⁴²Ca in the d3/2–f7/2 shell model with a quadrupole force

⁴²Ca is modelled as four protons and six neutrons outside an inert ³²S core, in the finite basis of the orbits 0d3/2 and 0f7/2 at ε = 0 and 2.9 MeV. They interact only through the force −0.07 MeV·(r₁r₂/b²)² P₂(cos θ₁₂) between distinct nucleons, for oscillator orbitals of length b. Bound the ground-state energy E, the lowest of 36,156 levels.

After allowing for any numerical error, bounds are rounded outwards (lower ones down, upper ones up). Gaps come from the printed numbers.

Diagonal elements of the interaction V, in MeV:
d3/2–d3/2, J = 0…3: −0.172, −0.034, 0.103, −0.034
d3/2–f7/2, J = 2…5: −0.158, 0.052, 0.137, −0.073 (T = 0) and −0.158, 0.052, 0.137, −0.073 (T = 1)
f7/2–f7/2, J = 0…7: −0.338, −0.273, −0.158, −0.016, 0.113, 0.177, 0.113, −0.158
Between J = 0 pairs in d3/2, f7/2, V ≈ [−0.172, 0; 0, −0.338].

Average over all determinants of protons (d3/2)⁴, neutrons (d3/2)⁴ (f7/2)². Pair counts times means of the unrounded V, isospin 0 then 1, are 10·(−0.034) + 18·0.057 for d3/2–d3/2 and 1·0.048 for f7/2–f7/2, with a mean of 0 for the other 16 pairs. With Σε = 5.8, this centroid gives E ≤ 6.54.

H is the sum over 45 pairs of V + (ε₁ + ε₂)/9, whose lowest eigenvalues, with their (J, T), are at least −0.172 (0⁺, 1), −0.035 (1⁺, 0), −0.035 (3⁺, 0) and 0.102 (2⁺, 1). So E ≥ 45·(−0.172) ≥ −7.74. By Yang's bound one pair state holds at most 10·16/(2·24) = 10/3 pairs, so filling the multiplets gives E ≥ 10·(−0.172) + 10·(−0.035) + (70/3)·(−0.035) + (5/3)·0.102 ≥ −2.72.

Minimizing ⟨H⟩ over two-body density matrices that obey necessary conditions gives a lower bound. Coupled to good angular momentum, the matrix has 24 entries, with ⟨T²⟩ ≥ 2. D, Q and G require ⟨O†O⟩ ≥ 0 for O = aa, a†a† and a†a, and T1 and T2 require ⟨O†O + OO†⟩ ≥ 0 for a†a†a† and a†a†a, in blocks labelled by the rank, parity and isospin of O. Where a row's optimum clearly violates a block not yet imposed, one is named. The last row gives up isospin averaging, to fix exactly Z = 4 valence protons.
conditions | blocks, largest size | E ≥ | gap | violated eigenvalue | time
D | 16, 2 | −7.7176 | 3543% | G(1⁺, 0): −10 | 10 ms
DQ | 32, 2 | 3.6384 | 641% | G(1⁺, 0): −3.0 | 20 ms
DG | 40, 2 | 6.1484 | 0.051% | – | 30 ms
DQG | 56, 2 | 6.1484 | 0.051% | – | 30 ms
+T1 | 89, 7 | 6.1484 | 0.051% | – | 70 ms
+T2 | 128, 20 | 6.1484 | 0.051% | – | 0.2 s
+sharp Z | 142, 40 | 6.1484 | 0.051% | – | 0.5 s
From above, Hartree–Fock (0.1 s) gives 6.3286 and diagonalization in the better parity sector (18,074 states, 0.7 s) gives 6.1486. So 6.1484 ≤ E ≤ 6.1486 MeV, with the lower bound from the DG row, whose own certificate isn't printed. Gaps to that upper bound are shares of 0.3914 MeV, the trial state's gain below the centroid.

The orbits' occupations (uncertified), and the number of pairs in the fullest J = 0 isotriplet, with I the total spin:
optimum | d3/2 | f7/2 | pairs | ⟨I²⟩
DQ | 6.00 | 4.00 | 18.00 | −594.0
DQG | 8.00 | 2.00 | 3.00 | 0.0
+T1 | 8.00 | 2.00 | 3.00 | 0.0
+T2 | 8.00 | 2.00 | 3.00 | 0.0
Hartree–Fock | 8.00 | 2.00 | 3.00 | 7.0
diagonalization | 8.00 | 2.00 | 3.00 | 0

With ⟨H⟩ ≤ 6.15 added, the last rung proves that the lowest state has, on average, 7.99 to 8.00 nucleons in d3/2 and 1.99 to 2.01 in f7/2.